Sums of squares for the gap of a 6-state chain with a matrix-product ground state

On an infinite chain with the states |0⟩, |1⟩, |2⟩, |3⟩, |4⟩, |5⟩, Ω has amplitudes ⋯A(s₁)A(s₂)⋯, where
A(0) = [[0,0,0], [0,0,0], [1,0,0]]
A(1) = [[1,0,0], [0,1,0], [0,0,1]]
A(2) = [[0,0,1], [0,0,0], [0,0,0]]
A(3) = [[0,0,0], [1,0,0], [0,2,0]]
A(4) = [[1,0,0], [0,0,0], [0,0,1]]
A(5) = [[0,2,0], [0,0,1], [0,0,0]]
In H = Σhᵢ, each h = 2P₁ + P₂ + P₃ + 3P₄ + P₅ + P₆ acts on 2 adjacent sites. The P's project on the spans of these orthogonal vectors (squared norms in brackets):
P₁: φ₁ = |00⟩ (1); φ₂ = |03⟩ (1); φ₃ = |22⟩ (1); φ₄ = |25⟩ (1); φ₅ = |30⟩ (1); φ₆ = |52⟩ (1)
P₂: φ₇ = |01⟩ − |04⟩ (2); φ₈ = |10⟩ − |40⟩ (2); φ₉ = |01⟩ + |04⟩ − |33⟩ (3); φ₁₀ = |01⟩ + |04⟩ − 3|10⟩ + 2|33⟩ − 3|40⟩ (24)
P₃: φ₁₁ = |14⟩ − |41⟩ (2); φ₁₂ = |02⟩ + |20⟩ − |44⟩ (3); φ₁₃ = 2|02⟩ − 2|20⟩ − |35⟩ + |53⟩ (10); φ₁₄ = 4|11⟩ − |14⟩ − |35⟩ − |41⟩ − |53⟩ (20); φ₁₅ = 20|02⟩ − 12|11⟩ − 27|14⟩ + 20|20⟩ + 3|35⟩ − 27|41⟩ + 40|44⟩ + 3|53⟩ (4020)
P₄: φ₁₆ = |05⟩ − |43⟩ (2); φ₁₇ = |13⟩ − |31⟩ (2); φ₁₈ = |34⟩ − |50⟩ (2); φ₁₉ = |05⟩ − |13⟩ − |31⟩ + |34⟩ + |43⟩ + |50⟩ (6)
P₅: φ₂₀ = |12⟩ − |21⟩ (2); φ₂₁ = |24⟩ − |42⟩ (2); φ₂₂ = |12⟩ + |21⟩ − |55⟩ (3); φ₂₃ = |12⟩ + |21⟩ − 3|24⟩ − 3|42⟩ + 2|55⟩ (24)
P₆: φ₂₄ = |15⟩ − |51⟩ (2); φ₂₅ = |23⟩ − |45⟩ (2); φ₂₆ = |32⟩ − |54⟩ (2); φ₂₇ = |15⟩ − |23⟩ − |32⟩ − |45⟩ + |51⟩ − |54⟩ (6)
Bound the bulk gap Δ.

All bounds are rounded outwards (lower ones down, upper ones up). The percentage width comes from the printed bounds, as does the percentage after “at least”, which is rounded down.

The entries of A(s₁)A(s₂) give the 2-site states that occur in Ω:
(1,1): |11⟩ + |14⟩ + |20⟩ + |41⟩ + |44⟩ + 2|53⟩
(1,2): 2|15⟩ + 2|23⟩ + 2|45⟩ + 2|51⟩
(1,3): |12⟩ + |21⟩ + |24⟩ + |42⟩ + 2|55⟩
(2,1): |13⟩ + |31⟩ + |34⟩ + |50⟩
(2,2): |11⟩ + 2|35⟩ + 2|53⟩
(2,3): |15⟩ + |32⟩ + |51⟩ + |54⟩
(3,1): |01⟩ + |04⟩ + |10⟩ + 2|33⟩ + |40⟩
(3,2): 2|05⟩ + 2|13⟩ + 2|31⟩ + 2|43⟩
(3,3): |02⟩ + |11⟩ + |14⟩ + 2|35⟩ + |41⟩ + |44⟩
They span 9 of 36 dimensions. Products of length 2 span all 3×3 matrices and 3 sites have exactly 9 zero-energy states. So on any longer stretch those differ only by their end indices, and Ω is the infinite chain's only one.

The transfer map E(X) = ΣA(s)XA(s)ᵀ is [[2,4,1], [1,1,1], [1,4,2]] on X₁₁,X₂₂,X₃₃, [[1,2], [2,1]] on X₁₂,X₂₃ (likewise transposed) and 2 on X₁₃ (likewise transposed). From (x + 1)³(x − 1)(x − 2)²(x − 3)²(x − 5) = 0 its top eigenvalue is λ = 5, with left eigenvector L = diag(1, 2, 1) and right R = diag(2, 1, 2). The next in modulus is 3, so the correlation length is 1.96.

Upper bound. Superpose, with phases zˣ = e^(ikx), the states in which site x has B in place of A, where B(0) = 0, B(1) = e₂₁ + 2e₃₂, B(2) = 0, B(3) = 3e₃₁, B(4) = 0, B(5) = 2e₁₁ + e₂₂ + 2e₃₃ in matrix units eᵢⱼ. A term of H feels only the copies with B under it, and each φ with N ≠ 0 contributes:
φ | N = ⟨φ|BA + zAB⟩ | weight × tr(N†LNR)/‖φ‖²
φ₄ | 2ze₁₃ | 16
φ₆ | 2e₁₃ | 16
φ₁₁ | e₂₁ − 2ze₃₂ | 4
φ₁₃ | (1+z)e₂₁ + (−2−2z)e₃₂ | 8/5 + (8/5) cos k
φ₁₄ | (2−z)e₂₁ + (−2+4z)e₃₂ | 2 − (8/5) cos k
φ₁₅ | (−36+3z)e₂₁ + (6−72z)e₃₂ | 174/67 − (144/335) cos k
φ₁₆ | −ze₃₁ | 3
φ₁₇ | (−1+z)e₃₁ | 6 − 6 cos k
φ₁₈ | e₃₁ | 3
φ₂₀ | −2ze₁₂ + e₂₃ | 4
φ₂₂ | −4e₁₂ − 2ze₂₃ | 32/3
φ₂₃ | (8+6z)e₁₂ + (3+4z)e₂₃ | 25/3 + 8 cos k
φ₂₄ | −2e₁₁ + (1−z)e₂₂ + 2ze₃₃ | 10 − 2 cos k
φ₂₅ | ze₁₁ − 2ze₃₃ | 5
φ₂₆ | −2e₁₁ + e₃₃ | 5
φ₂₇ | −ze₁₁ + (3+3z)e₂₂ − e₃₃ | 20/3 + 6 cos k
The sum 103.864 + (1866/335) cos k, over λ²tr(LR) = 150, is the energy per site: 0.7296 at k = 0. Copies 0,1,2,3 sites apart overlap by 22/15, 16/25, 208/375, 112/375, and the Fourier sum of all overlaps is the squared norm per site, 242/45. So Δ ≤ 0.136. The single mode Σₓe^(ikx)(Oₓ − ⟨O⟩)Ω with O = |5⟩⟨1| and k = 0 gives 0.586. Optimizing B on 1, 2 sites (45, 270 parameters, 0.2 s) gives Δ ≤ 0.134, 0.120 at k = 0.

Lower bounds. Let εₘ be the least nonzero level of m consecutive terms with open ends. Terms more than 1 apart commute, so their products are ≥ 0, and ‖h‖ ≤ 3. Squaring the block and adding its translates, as Knabe did, then gives Δ ≥ (mεₘ − 3)/(m − 1), which no length below makes positive. More flexibly, a semidefinite program makes Σᵢⱼhᵢhⱼ/(m − |i − j|) − γΣhᵢ/m + Y⊗1 − 1⊗Y ≥ 0 on the block, where Y acts on the excited states of m − 1 terms, within each class of strings that they connect. Over all translates Y cancels and only distant products are missing, so H² ≥ γH and Δ ≥ γ.
m | largest matrix | εₘ ≥ | unknowns in Y | γ | seconds
2 | 38 | 0.2145 | 61 | fails (≈ −0.58) | 0.1
3 | 196 | 0.2365 | 2678 | 0.0778 | 11

What mattered at m = 3. Each version of that inequality is limited by a worst block state (uncertified), whose products at distance 0, 1, … add up to about the best γ, in units of its energy. With Y = 0 it has 24.4, 51.2, 24.4% of its energy on successive terms, whereas Y forces equal shares.
version | % of its energy in the leading parts of h | products by distance | γ
Y = 0 | P₄: 39, P₃: 21, P₁: 21, P₂: 12, the rest: 7 | 1.996, −2.471, 0.097 | none
no products beyond distance 1 | P₃: 38, P₁: 20, P₄: 17, P₆: 9, the rest: 16 | 1.537, −1.698 | none
full | P₆: 27, P₁: 22, P₅: 16, P₃: 15, the rest: 20 | 1.4915, −1.4915, 0.0779 | 0.0778
The best trial state puts 20, 1, 12, 9, 23, 35% of its energy in P₁, P₂, P₃, P₄, P₅, P₆.

So 0.0778 ≤ Δ ≤ 0.120, a width of 35% of the upper bound. The level ε₃ exceeds Δ by at least 97%. A ring of 5 sites has gap 0.114 (uncertified).